Local energies for two bosons and an impurity on an open chain of three sites

The bonds ⟨ij⟩ are 1–2, 2–3. Two bosons hop with amplitude −t and an impurity with −t′. Two bosons on one site have energy U, and each boson on the impurity's site adds V. Enclose the lowest eigenvalue E₀ for
  (a) t = 3; t′ = 2; U = −2; V = −4
  (b) t = 2; t′ = 4; U = 2; V = 3

Bounds are rounded outwards (lower ones down, upper ones up). Percentages come from the rounded numbers as printed.

(a) Let ψ depend on the particles' sites, in the order named. No off-diagonal element is positive, so by Perron–Frobenius some ground state is nonnegative and has every symmetry. Up to the site permutation (1 3), and exchanging the bosons, the amplitudes (with their weights) are ψ₁ on [1,1,1] (2), ψ₂ on [1,1,2] (2), ψ₃ on [1,1,3] (2), ψ₄ on [1,2,1] (4), ψ₅ on [1,2,2] (4), ψ₆ on [1,2,3] (4), ψ₇ on [1,3,1] (4), ψ₈ on [1,3,2] (2), ψ₉ on [2,2,1] (2), ψ₁₀ on [2,2,2] (1). The weight w counts the configurations that share an amplitude. H is symmetric for the squared norm Σ wψ², and ⟨H⟩ = Σ wψ(Hψ)/Σ wψ². On the amplitudes, H acts as
  (Hψ)₁ = −10ψ₁ − 2ψ₂ − 6ψ₄
  (Hψ)₂ = −2ψ₁ − 2ψ₂ − 2ψ₃ − 6ψ₅
  (Hψ)₃ = −2ψ₂ − 2ψ₃ − 6ψ₆
  (Hψ)₄ = −3ψ₁ − 4ψ₄ − 2ψ₅ − 3ψ₇ − 3ψ₉
  (Hψ)₅ = −3ψ₂ − 2ψ₄ − 4ψ₅ − 2ψ₆ − 3ψ₈ − 3ψ₁₀
  (Hψ)₆ = −3ψ₃ − 2ψ₅ − 3ψ₇ − 3ψ₉
  (Hψ)₇ = −3ψ₄ − 3ψ₆ − 4ψ₇ − 2ψ₈
  (Hψ)₈ = −6ψ₅ − 4ψ₇
  (Hψ)₉ = −6ψ₄ − 6ψ₆ − 2ψ₉ − 2ψ₁₀
  (Hψ)₁₀ = −12ψ₅ − 4ψ₉ − 10ψ₁₀
The row sums are −18, −12, −10, −15, −17, −11, −12, −10, −16, −26, so E₀ ≥ −26 (Gershgorin).

For any positive ψ, the lowest level is a weighted average of the entry-by-entry ratios Hψ/ψ, as the overlap of ψ with that nonnegative ground state shows. So the least ratio is a lower bound (Barta), while ⟨H⟩ is an upper bound. ψ = (2, 2, 1, 2, 2, 1, 1, 1, 2, 4) gives Hψ = (−36, −22, −12, −27, −35, −16, −15, −16, −30, −72), with ratios −18, −11, −12, −13.5, −17.5, −16, −15, −16, −15, −18. The least gives E₀ ≥ −18, and ⟨H⟩ = (−144 − 88 − 24 − 216 − 280 − 64 − 60 − 32 − 120 − 288)/(8 + 8 + 2 + 16 + 16 + 4 + 4 + 2 + 8 + 16) = −47/3 ≤ −15.6666.

ψ = (6, 5, 2, 5, 8, 3, 3, 4, 6, 18) gives Hψ = (−100, −74, −32, −81, −129, −49, −44, −60, −96, −300), with ratios of about −16.67, −14.8, −16, −16.2, −16.125, −16.33, −14.67, −15, −16, −16.67. The least gives E₀ ≥ −50/3 ≥ −16.6667, and ⟨H⟩ = (−1200 − 740 − 128 − 1620 − 4128 − 588 − 528 − 480 − 1152 − 5400)/(72 + 50 + 8 + 100 + 256 + 36 + 36 + 32 + 72 + 324) = −7982/493 ≤ −16.1906.

Hence −16.6667 ≤ E₀ ≤ −16.1906, a gap of 7.7% of the trial energy's depth below the best unsymmetrized configuration (at −10). Numerically (uncertified) E₀ ≈ −16.2229, so the lower bound has 93% of the slack.

(b) Now
  (Hψ)₁ = 8ψ₁ − 4ψ₂ − 4ψ₄
  (Hψ)₂ = −4ψ₁ + 2ψ₂ − 4ψ₃ − 4ψ₅
  (Hψ)₃ = −4ψ₂ + 2ψ₃ − 4ψ₆
  (Hψ)₄ = −2ψ₁ + 3ψ₄ − 4ψ₅ − 2ψ₇ − 2ψ₉
  (Hψ)₅ = −2ψ₂ − 4ψ₄ + 3ψ₅ − 4ψ₆ − 2ψ₈ − 2ψ₁₀
  (Hψ)₆ = −2ψ₃ − 4ψ₅ − 2ψ₇ − 2ψ₉
  (Hψ)₇ = −2ψ₄ − 2ψ₆ + 3ψ₇ − 4ψ₈
  (Hψ)₈ = −4ψ₅ − 8ψ₇
  (Hψ)₉ = −4ψ₄ − 4ψ₆ + 2ψ₉ − 4ψ₁₀
  (Hψ)₁₀ = −8ψ₅ − 8ψ₉ + 8ψ₁₀
The row sums are 0, −10, −6, −7, −11, −10, −5, −12, −10, −8, so E₀ ≥ −12.

ψ = (3, 5, 4, 4, 6, 6, 4, 6, 6, 6) gives Hψ = (−12, −42, −36, −38, −56, −52, −32, −56, −52, −48), with ratios of about −4, −8.4, −9, −9.5, −9.33, −8.67, −8, −9.33, −8.67, −8. The least gives E₀ ≥ −19/2 = −9.5, and ⟨H⟩ = (−72 − 420 − 288 − 608 − 1344 − 1248 − 512 − 672 − 624 − 288)/(18 + 50 + 32 + 64 + 144 + 144 + 64 + 72 + 72 + 36) = −1519/174 ≤ −8.7298.

ψ = (6, 13, 11, 12, 18, 17, 11, 18, 17, 17) gives Hψ = (−52, −114, −98, −104, −158, −150, −97, −160, −150, −144), with ratios of about −8.67, −8.77, −8.91, −8.67, −8.78, −8.82, −8.82, −8.89, −8.82, −8.47. The least gives E₀ ≥ −98/11 ≥ −8.9091, and ⟨H⟩ = (−624 − 2964 − 2156 − 4992 − 11376 − 10200 − 4268 − 5760 − 5100 − 2448)/(72 + 338 + 242 + 576 + 1296 + 1156 + 484 + 648 + 578 + 289) ≤ −8.7846.

Hence −8.9091 ≤ E₀ ≤ −8.7846, a gap of 1.4% of the trial energy's depth below the best unsymmetrized configuration (at 0). Numerically E₀ ≈ −8.7855, so the lower bound has over 99% of the slack.